# Selected configuration interaction with a rigorous bound on everything left out: 5 electrons in 4 orbitals of ArO⁺ at 1.26 Å

ArO⁺, with its nuclei 1.26 Å apart along z. We keep 5 electrons in 4 localized ROHF/cc-pVDZ orbitals of the doublet, and freeze the other 20. Filled in the mean field: 1 = σ(Ar–O), 2 = π(Ar–O). Half filled: 3 = π*(Ar–O). Empty: 4 = σ*(Ar–O). The exchange integrals (pq|pq) listed below are rounded up, to keep the repulsion positive.

H = Σ h_pq E_pq + ½ Σ (pq|rs) (E_pq E_rs − δ_qr E_ps), where E_pq = a†_p↑ a_q↑ + a†_p↓ a_q↓. It is defined by these rounded integrals, in units of 10 millihartree, with h_pq = h_qp and (pq|rs) = (qp|rs) = (rs|pq). Any others are zero.
h11 = −456, h22 = −325, h33 = −301, h44 = −272, h14 = 12, h23 = 22
(11|11) = 94, (11|22) = 58, (11|33) = 63, (11|44) = 73, (22|22) = 58, (22|33) = 47, (22|44) = 53, (33|33) = 69, (33|44) = 58, (44|44) = 65
(12|12) = 6, (13|13) = 4, (14|14) = 17, (23|23) = 11, (24|24) = 4, (34|34) = 4
(11|14) = −8, (11|23) = −8, (22|14) = 5, (22|23) = 4, (33|14) = −13, (33|23) = −12, (44|14) = −7, (44|23) = −5
(12|13) = −3, (12|24) = 2, (12|34) = 3, (13|24) = 1, (13|34) = −3, (14|23) = 9

Proved bounds are rounded outwards, and the gaps between them come from the printed numbers. Means, estimates and other approximate numbers below are rounded one at a time, so a list of them can miss its exact total in the last digit, and one that shows as zero may just be small.

Let E be the lowest energy of 5 electrons with total spin 1/2. Diagonalizing H among a few configurations gives an upper bound, and second-order perturbation theory estimates what the others add. The aim is to turn that estimate into a lower bound, without using any matrix element between two of the others. Write n1 = E_11, T12 = E_12 + E_21 and so on.

## A cheap bound that depends only on the occupations

Let δn = n − (2, 2, 1, 0), and let X_pq be δn_p for p = q and T_pq for p < q. Let W = ½ Σ (pq|rs) X_pq X_rs, summed over p ≤ q and r ≤ s. Then H − W is a one-electron operator, which is h plus the mean field's Hartree potential, less its Hartree energy and the self-interaction ½ Σ (pr|rq) E_pq:
H − W = −1316.5 − 149.5 δn1 − 85.5 δn2 − 56 δn3 − 7 δn4 + T14 + 7.5 T23
Completing the square on each T in W leaves a screened repulsion between the δn alone. Rounded, with its diagonal lowered until an exact Cholesky factorization shows that W − W′ is a sum of squares, it is
W′ = 43.5 δn1² + 27.5 δn2² + 27 δn3² + 30.5 δn4² + 61 δn1 δn2 + 54 δn1 δn3 + 69 δn1 δn4 + 52 δn2 δn3 + 55 δn2 δn4 + 52 δn3 δn4
Squaring a_p ± a_q and its adjoint shows that ±T_pq is at most n_p + n_q, at most 4 − n_p − n_q, and so at most 2. Bound each T in H − W by the first of these if the mean field puts fewer than two electrons in p and q, by the second if it puts more, and otherwise by 2. Then H ≥ M, where
M = −1326 − 149.5 δn1 − 78 δn2 − 48.5 δn3 − 7 δn4 + W′

From here on, write the occupations in a row, and measure energies from that of the mean-field determinant 2210, which is −1286. M is −40 there, so it is a poor bound by itself. But it is positive for most occupations, and only two of the 16 ways to occupy the orbitals with this spin have M ≤ 0:
2210: −40, 2120: −8

## Completing the square on the coupling

Let P project on some chosen occupations, with all their spin couplings, and Q on the rest. Take an energy L below the M of all the rest, and let D = Q (M − L) Q and C = Q H P. Then
H − L = (D + C)† D⁻¹ (D + C) + Q (H − M) Q + [P (H − L) P − C† D⁻¹ C].
The first two terms are nonnegative, so E ≥ L whenever the small matrix in brackets is. That matrix is second-order perturbation theory, with M in its denominators in place of the true energies. In each round below, the matrix in brackets was checked to be positive in exact arithmetic, and the upper bound, which is the lowest eigenvalue of PHP rounded up, was checked too. We stop if the two bounds differ by less than 1 millihartree plus 12% of the upper bound's size. Start with P as the occupations just listed.

## Round 1

P has two states. The upper bound is −0.02, and the highest L that works is −2.50. The lowest eigenvector x of the matrix in brackets has its main weights of about 1.00 on 2210.
For the main occupations outside P, the table shows the length v of the part of Hx that has them, the mean energy H̄ of that part, and how much it lowers the energy of x in perturbation theory and in the bound. The table has up to ten of them, those for which its last column is largest.

| occupations | v | H̄ | M | v²/(H̄ − L) | v²/(M − L) |
| --- | --- | --- | --- | --- | --- |
| 2102 | 0.23 | 134.0 | 87 | 0.00 | 0.00 |
| 2012 | 3.99 | 180.0 | 114 | 0.09 | 0.14 |
| 1211 | 3.45 | 141.0 | 107.5 | 0.08 | 0.11 |
| 1121 | 13.31 | 213.1 | 143.5 | 0.82 | 1.21 |
| 0212 | 16.97 | 313.0 | 265 | 0.91 | 1.08 |
| 0122 | 0.99 | 358.0 | 305 | 0.00 | 0.00 |

Summed over everything outside P, with unrounded values, the energy of x is lowered by about 1.91 in perturbation theory and by 2.54 in the bound.
In the table, the difference is largest for 1121 and 0212, so move those into P.

## Round 2

P has five states. The upper bound is −1.63, and the highest L that works is −1.88. The lowest eigenvector x of the matrix in brackets has its main weights of about 0.99 on 2210.

Summed over everything outside P, with unrounded values, the energy of x is lowered by about 0.17 in perturbation theory and by 0.24 in the bound.
The two bounds are now close, so stop here.

## Result

So −1287.88 ≤ E ≤ −1287.63 is proved for this Hamiltonian. The window is 0.25 wide (about 2.5 millihartree), against the 1.63 by which the upper bound lies below the mean-field determinant. Diagonalizing in floating point gives E ≈ −1287.81, which isn't part of the proof.

# The same method for two C–C σ bonds of the molecule CC=CCC

The molecule C₅H₁₀ (SMILES CC=CCC, with its heavy atoms numbered from the left). Bond lengths in Å: C3–C4 1.50; C4–C5 1.53. We keep 4 electrons in 4 localized RHF/6-31G orbitals, and freeze the other 36. Filled in the mean field: 1 = σ(C4–C5), 2 = σ(C3–C4). Empty: 3 = σ*(C3–C4), 4 = σ*(C4–C5). The exchange integrals (pq|pq) listed below are rounded up, to keep the repulsion positive.

H = Σ h_pq E_pq + ½ Σ (pq|rs) (E_pq E_rs − δ_qr E_ps), where E_pq = a†_p↑ a_q↑ + a†_p↓ a_q↓. It is defined by these rounded integrals, in units of 5 millihartree, with h_pq = h_qp and (pq|rs) = (qp|rs) = (rs|pq). Any others are zero.
h11 = −430, h22 = −442, h33 = −249, h44 = −252, h12 = −29, h13 = 10, h14 = −36, h23 = 31, h24 = −10, h34 = 7
(11|11) = 135, (11|22) = 80, (11|33) = 83, (11|44) = 124, (22|22) = 140, (22|33) = 128, (22|44) = 82, (33|33) = 128, (33|44) = 85, (44|44) = 123
(12|12) = 4, (13|13) = 4, (14|14) = 31, (23|23) = 31, (24|24) = 4, (34|34) = 5
(11|12) = 4, (11|13) = −1, (11|14) = 1, (11|23) = −18, (11|24) = 5, (11|34) = −2, (22|12) = 3, (22|13) = −5, (22|14) = 19, (22|23) = 2, (22|24) = 1, (22|34) = −2, (33|12) = 2, (33|13) = −4, (33|14) = 21, (33|34) = −1, (44|12) = 3, (44|13) = −1, (44|14) = 1, (44|23) = −19, (44|24) = 4, (44|34) = −1
(12|13) = −3, (12|14) = 2, (12|23) = −2, (12|24) = 3, (12|34) = −3, (13|14) = −1, (13|23) = −1, (13|24) = −3, (13|34) = 4, (14|23) = −8, (14|24) = −1, (14|34) = 1, (23|24) = −1, (23|34) = −1, (24|34) = −4

Let E be the lowest energy of 4 electrons with total spin 0.

## A cheap bound that depends only on the occupations

Let δn = n − (2, 2, 0, 0), and let X_pq be δn_p for p = q and T_pq for p < q. Let W = ½ Σ (pq|rs) X_pq X_rs, summed over p ≤ q and r ≤ s. Then H − W is a one-electron operator, which is h plus the mean field's Hartree potential, less its Hartree energy and the self-interaction ½ Σ (pr|rq) E_pq:
H − W = −1227 − 87 δn1 − 91.5 δn2 + 89 δn3 + 78.5 δn4 − 17.5 T12 + T13 − 0.5 T14 + 1.5 T23 − T24 + T34
Completing the square on each T in W leaves a screened repulsion between the δn alone. Rounded, with its diagonal lowered until an exact Cholesky factorization shows that W − W′ is a sum of squares, it is
W′ = 57 δn1² + 58 δn2² + 52 δn3² + 50 δn4² + 81 δn1 δn2 + 85 δn1 δn3 + 104 δn1 δn4 + 105 δn2 δn3 + 80 δn2 δn4 + 84 δn3 δn4
Squaring a_p ± a_q and its adjoint shows that ±T_pq is at most n_p + n_q, at most 4 − n_p − n_q, and so at most 2. Bound each T in H − W by the first of these if the mean field puts fewer than two electrons in p and q, by the second if it puts more, and otherwise by 2. Then H ≥ M, where
M = −1235 − 69.5 δn1 − 74 δn2 + 88 δn3 + 77.5 δn4 + W′

From here on, write the occupations in a row, and measure energies from that of the mean-field determinant 2200, which is −1157. M is −78 there, so it is a poor bound by itself. But it is positive for most occupations, and only one of the 19 ways to occupy the orbitals with this spin has M ≤ 0:
2200: −78

## Completing the square on the coupling

In each round below, the matrix in brackets was checked to be positive in exact arithmetic, and the upper bound, which is the lowest eigenvalue of PHP rounded up, was checked too. Start with P as the occupations just listed.

## Round 1

P has one state. The upper bound is 0.00, and the highest L that works is −8.52. The lowest eigenvector x of the matrix in brackets has its main weights of about 1.00 on 2200.

| occupations | v | H̄ | M | v²/(H̄ − L) | v²/(M − L) |
| --- | --- | --- | --- | --- | --- |
| 2101 | 1.41 | 197.0 | 101.5 | 0.01 | 0.02 |
| 2020 | 31.00 | 386.0 | 266 | 2.44 | 3.50 |
| 2002 | 4.00 | 485.0 | 337 | 0.03 | 0.05 |
| 1210 | 1.41 | 202.0 | 103.5 | 0.01 | 0.02 |
| 1120 | 1.41 | 386.0 | 265.5 | 0.01 | 0.01 |
| 1111 | 14.00 | 405.4 | 239 | 0.47 | 0.79 |
| 1102 | 1.41 | 365.0 | 248.5 | 0.01 | 0.01 |
| 0220 | 4.00 | 493.0 | 333 | 0.03 | 0.05 |
| 0211 | 1.41 | 387.0 | 262.5 | 0.01 | 0.01 |
| 0202 | 31.00 | 352.0 | 228 | 2.67 | 4.06 |

Summed over everything outside P, with unrounded values, the energy of x is lowered by about 5.68 in perturbation theory and by 8.51 in the bound.
In the table, the difference is largest for 2020, 1111 and 0202, so move those into P.

## Round 2

P has five states. The upper bound is −5.53, and the highest L that works is −5.78. The lowest eigenvector x of the matrix in brackets has its main weights of about 0.99 on 2200.

Summed over everything outside P, with unrounded values, the energy of x is lowered by about 0.17 in perturbation theory and by 0.24 in the bound.
The two bounds are now close, so stop here.

## Result

So −1162.78 ≤ E ≤ −1162.53 is proved for this Hamiltonian. The window is 0.25 wide (about 1.3 millihartree), against the 5.53 by which the upper bound lies below the mean-field determinant. Diagonalizing in floating point gives E ≈ −1162.71, which isn't part of the proof.

# The same method for two C–C σ bonds of the molecule CC=CCC with its C3–C4 bond stretched to 1.95 Å

The molecule C₅H₁₀ (SMILES CC=CCC, with its heavy atoms numbered from the left), with its C3–C4 bond stretched from 1.50 to 1.95 Å. Bond lengths in Å: C4–C5 1.53. We keep 4 electrons in 4 localized RHF/6-31G orbitals, and freeze the other 36. Filled in the mean field: 1 = σ(C4–C5), 2 = σ(C3–C4). Empty: 3 = σ*(C3–C4), 4 = σ*(C4–C5). The exchange integrals (pq|pq) listed below are rounded up, to keep the repulsion positive.

H = Σ h_pq E_pq + ½ Σ (pq|rs) (E_pq E_rs − δ_qr E_ps), where E_pq = a†_p↑ a_q↑ + a†_p↓ a_q↓. It is defined by these rounded integrals, in units of 5 millihartree, with h_pq = h_qp and (pq|rs) = (qp|rs) = (rs|pq). Any others are zero.
h11 = −416, h22 = −350, h33 = −265, h44 = −235, h12 = −20, h13 = 8, h14 = −29, h23 = 36, h24 = −8, h34 = 8
(11|11) = 136, (11|22) = 71, (11|33) = 77, (11|44) = 124, (22|22) = 111, (22|33) = 107, (22|44) = 71, (33|33) = 113, (33|44) = 78, (44|44) = 123
(12|12) = 3, (13|13) = 4, (14|14) = 31, (23|23) = 32, (24|24) = 3, (34|34) = 5
(11|12) = 2, (11|14) = 1, (11|23) = −21, (11|24) = 5, (11|34) = −2, (22|12) = 4, (22|13) = −5, (22|14) = 15, (22|23) = 3, (22|34) = −2, (33|12) = 3, (33|13) = −4, (33|14) = 18, (33|34) = −1, (44|12) = 1, (44|13) = 1, (44|23) = −22, (44|24) = 4
(12|13) = −3, (12|14) = 2, (12|23) = −2, (12|24) = 2, (12|34) = −3, (13|14) = −1, (13|24) = −2, (13|34) = 4, (14|23) = −9, (14|24) = −1, (14|34) = 1, (23|24) = −1, (23|34) = −1, (24|34) = −3

Let E be the lowest energy of 4 electrons with total spin 0.

## A cheap bound that depends only on the occupations

Let δn = n − (2, 2, 0, 0), and let X_pq be δn_p for p = q and T_pq for p < q. Let W = ½ Σ (pq|rs) X_pq X_rs, summed over p ≤ q and r ≤ s. Then H − W is a one-electron operator, which is h plus the mean field's Hartree potential, less its Hartree energy and the self-interaction ½ Σ (pr|rq) E_pq:
H − W = −1077 − 89 δn1 − 60.5 δn2 + 26 δn3 + 74 δn4 − 10.5 T12 + 0.5 T13 − 0.5 T14 + 1.5 T23 − 0.5 T24 + 1.5 T34
Completing the square on each T in W leaves a screened repulsion between the δn alone. Rounded, with its diagonal lowered until an exact Cholesky factorization shows that W − W′ is a sum of squares, it is
W′ = 55.5 δn1² + 44.5 δn2² + 45.5 δn3² + 49 δn4² + 80 δn1 δn2 + 83 δn1 δn3 + 101 δn1 δn4 + 87 δn2 δn3 + 79 δn2 δn4 + 82 δn3 δn4
Squaring a_p ± a_q and its adjoint shows that ±T_pq is at most n_p + n_q, at most 4 − n_p − n_q, and so at most 2. Bound each T in H − W by the first of these if the mean field puts fewer than two electrons in p and q, by the second if it puts more, and otherwise by 2. Then H ≥ M, where
M = −1083 − 78.5 δn1 − 50 δn2 + 24.5 δn3 + 72.5 δn4 + W′

From here on, write the occupations in a row, and measure energies from that of the mean-field determinant 2200, which is −1007. M is −76 there, so it is a poor bound by itself. But it is positive for most occupations, and only one of the 19 ways to occupy the orbitals with this spin has M ≤ 0:
2200: −76

## Completing the square on the coupling

In each round below, the matrix in brackets was checked to be positive in exact arithmetic, and the upper bound, which is the lowest eigenvalue of PHP rounded up, was checked too. Start with P as the occupations just listed.

## Round 1

P has one state. The upper bound is 0.00, and the highest L that works is −15.64. The lowest eigenvector x of the matrix in brackets has its main weights of about 1.00 on 2200.

| occupations | v | H̄ | M | v²/(H̄ − L) | v²/(M − L) |
| --- | --- | --- | --- | --- | --- |
| 2020 | 32.00 | 194.0 | 85 | 4.88 | 10.17 |
| 2011 | 1.41 | 261.0 | 143.5 | 0.01 | 0.01 |
| 2002 | 3.00 | 398.0 | 227 | 0.02 | 0.04 |
| 1111 | 16.37 | 319.9 | 156 | 0.80 | 1.56 |
| 1102 | 1.41 | 324.0 | 213.5 | 0.01 | 0.01 |
| 0220 | 4.00 | 365.0 | 202 | 0.04 | 0.07 |
| 0211 | 1.41 | 322.0 | 208.5 | 0.01 | 0.01 |
| 0202 | 31.00 | 349.0 | 240 | 2.64 | 3.76 |

Summed over everything outside P, with unrounded values, the energy of x is lowered by about 8.40 in perturbation theory and by 15.64 in the bound.
In the table, the difference is largest for 2020 and 0202, so move those into P.

## Round 2

P has three states. The upper bound is −7.76, and the highest L that works is −9.19. The lowest eigenvector x of the matrix in brackets has its main weights of about 0.97 on 2200 and 0.02 on 2020.

| occupations | v | H̄ | M | v²/(H̄ − L) | v²/(M − L) |
| --- | --- | --- | --- | --- | --- |
| 2110 | 0.66 | 124.0 | 1.5 | 0.00 | 0.04 |
| 2011 | 2.28 | 261.0 | 143.5 | 0.02 | 0.03 |
| 2002 | 1.92 | 398.0 | 227 | 0.01 | 0.02 |
| 1210 | 0.56 | 139.0 | 45 | 0.00 | 0.01 |
| 1120 | 2.65 | 230.0 | 123.5 | 0.03 | 0.05 |
| 1111 | 12.99 | 310.8 | 156 | 0.53 | 1.02 |
| 1102 | 2.95 | 324.0 | 213.5 | 0.03 | 0.04 |
| 0220 | 3.04 | 365.0 | 202 | 0.02 | 0.04 |
| 0211 | 1.99 | 322.0 | 208.5 | 0.01 | 0.02 |
| 0022 | 7.56 | 545.0 | 401 | 0.10 | 0.14 |

Summed over everything outside P, with unrounded values, the energy of x is lowered by about 0.76 in perturbation theory and by 1.42 in the bound.
In the table, the difference is largest for 1111, so move that into P.

## Round 3

P has five states. The upper bound is −8.30, and the highest L that works is −8.74. The lowest eigenvector x of the matrix in brackets has its main weights of about 0.97 on 2200 and 0.03 on 2020.

Summed over everything outside P, with unrounded values, the energy of x is lowered by about 0.25 in perturbation theory and by 0.44 in the bound.
The two bounds are now close, so stop here.

## Result

So −1015.74 ≤ E ≤ −1015.30 is proved for this Hamiltonian. The window is 0.44 wide (about 2.2 millihartree), against the 8.3 by which the upper bound lies below the mean-field determinant. Diagonalizing in floating point gives E ≈ −1015.55, which isn't part of the proof.

# The same method for two C–C σ bonds of the molecule CC=CCC with its C3–C4 bond stretched to 2.65 Å

The molecule C₅H₁₀ (SMILES CC=CCC, with its heavy atoms numbered from the left), with its C3–C4 bond stretched from 1.50 to 2.65 Å. Bond lengths in Å: C4–C5 1.53. We keep 4 electrons in 4 localized RHF/6-31G orbitals, and freeze the other 36. Filled in the mean field: 1 = σ(C4–C5), 2 = σ(C3–C4). Empty: 3 = σ*(C3–C4), 4 = σ*(C4–C5). The exchange integrals (pq|pq) listed below are rounded up, to keep the repulsion positive.

H = Σ h_pq E_pq + ½ Σ (pq|rs) (E_pq E_rs − δ_qr E_ps), where E_pq = a†_p↑ a_q↑ + a†_p↓ a_q↓. It is defined by these rounded integrals, in units of 5 millihartree, with h_pq = h_qp and (pq|rs) = (qp|rs) = (rs|pq). Any others are zero.
h11 = −401, h22 = −278, h33 = −255, h44 = −219, h12 = −8, h13 = 5, h14 = −23, h23 = 40, h24 = −7, h34 = 9
(11|11) = 136, (11|22) = 62, (11|33) = 73, (11|44) = 124, (22|22) = 89, (22|33) = 88, (22|44) = 61, (33|33) = 95, (33|44) = 72, (44|44) = 122
(12|12) = 3, (13|13) = 4, (14|14) = 31, (23|23) = 33, (24|24) = 3, (34|34) = 5
(11|12) = −1, (11|13) = 1, (11|14) = 2, (11|23) = −24, (11|24) = 5, (22|12) = 3, (22|13) = −4, (22|14) = 11, (22|23) = 5, (22|34) = −2, (33|12) = 3, (33|13) = −3, (33|14) = 16, (33|23) = −2, (33|34) = −1, (44|12) = −1, (44|13) = 1, (44|23) = −24, (44|24) = 4, (44|34) = 1
(12|13) = −3, (12|14) = 3, (12|23) = −1, (12|24) = 2, (12|34) = −3, (13|14) = −1, (13|24) = −2, (13|34) = 3, (14|23) = −9, (14|24) = −1, (14|34) = 1, (23|24) = −2, (23|34) = −1, (24|34) = −3

Let E be the lowest energy of 4 electrons with total spin 0.

## A cheap bound that depends only on the occupations

Let δn = n − (2, 2, 0, 0), and let X_pq be δn_p for p = q and T_pq for p < q. Let W = ½ Σ (pq|rs) X_pq X_rs, summed over p ≤ q and r ≤ s. Then H − W is a one-electron operator, which is h plus the mean field's Hartree potential, less its Hartree energy and the self-interaction ½ Σ (pr|rq) E_pq:
H − W = −962 − 92 δn1 − 40 δn2 − 1.5 δn3 + 70.5 δn4 − 4.5 T12 − 0.5 T14 + 3.5 T23 + 6.5 T34
Completing the square on each T in W leaves a screened repulsion between the δn alone. Rounded, with its diagonal lowered until an exact Cholesky factorization shows that W − W′ is a sum of squares, it is
W′ = 49.5 δn1² + 39 δn2² + 42 δn3² + 46.5 δn4² + 68 δn1 δn2 + 75 δn1 δn3 + 93 δn1 δn4 + 79 δn2 δn3 + 69 δn2 δn4 + 75 δn3 δn4
Squaring a_p ± a_q and its adjoint shows that ±T_pq is at most n_p + n_q, at most 4 − n_p − n_q, and so at most 2. Bound each T in H − W by the first of these if the mean field puts fewer than two electrons in p and q, by the second if it puts more, and otherwise by 2. Then H ≥ M, where
M = −970 − 87.5 δn1 − 35.5 δn2 − 8 δn3 + 64 δn4 + W′

From here on, write the occupations in a row, and measure energies from that of the mean-field determinant 2200, which is −891. M is −79 there, so it is a poor bound by itself. But it is positive for most occupations, and only three of the 19 ways to occupy the orbitals with this spin have M ≤ 0:
2200: −79, 2110: −49.5, 2020: −16

## Completing the square on the coupling

In each round below, the matrix in brackets was checked to be positive in exact arithmetic, and the upper bound, which is the lowest eigenvalue of PHP rounded up, was checked too. Start with P as the occupations just listed.

## Round 1

P has three states. The upper bound is −10.53, and the highest L that works is −16.23. The lowest eigenvector x of the matrix in brackets has its main weights of about 0.91 on 2200 and 0.09 on 2020.

| occupations | v | H̄ | M | v²/(H̄ − L) | v²/(M − L) |
| --- | --- | --- | --- | --- | --- |
| 2011 | 6.46 | 187.0 | 71.5 | 0.21 | 0.48 |
| 2002 | 1.52 | 343.0 | 186 | 0.01 | 0.01 |
| 1210 | 1.87 | 109.0 | 17 | 0.03 | 0.11 |
| 1120 | 1.30 | 147.0 | 44.5 | 0.01 | 0.03 |
| 1111 | 12.01 | 256.4 | 104 | 0.53 | 1.20 |
| 1102 | 1.38 | 297.0 | 190.5 | 0.01 | 0.01 |
| 1021 | 2.82 | 292.0 | 136.5 | 0.03 | 0.05 |
| 0220 | 2.78 | 295.0 | 146 | 0.02 | 0.05 |
| 0202 | 29.57 | 346.0 | 236 | 2.41 | 3.47 |
| 0022 | 9.24 | 438.0 | 295 | 0.19 | 0.27 |

Summed over everything outside P, with unrounded values, the energy of x is lowered by about 3.45 in perturbation theory and by 5.70 in the bound.
In the table, the difference is largest for 2011, 1111 and 0202, so move those into P.

## Round 2

P has seven states. The upper bound is −13.63, and the highest L that works is −14.52. The lowest eigenvector x of the matrix in brackets has its main weights of about 0.89 on 2200 and 0.09 on 2020.

Summed over everything outside P, with unrounded values, the energy of x is lowered by about 0.52 in perturbation theory and by 0.91 in the bound.
The two bounds are now close, so stop here.

## Result

So −905.52 ≤ E ≤ −904.63 is proved for this Hamiltonian. The window is 0.89 wide (about 4.5 millihartree), against the 13.63 by which the upper bound lies below the mean-field determinant. Diagonalizing in floating point gives E ≈ −905.12, which isn't part of the proof.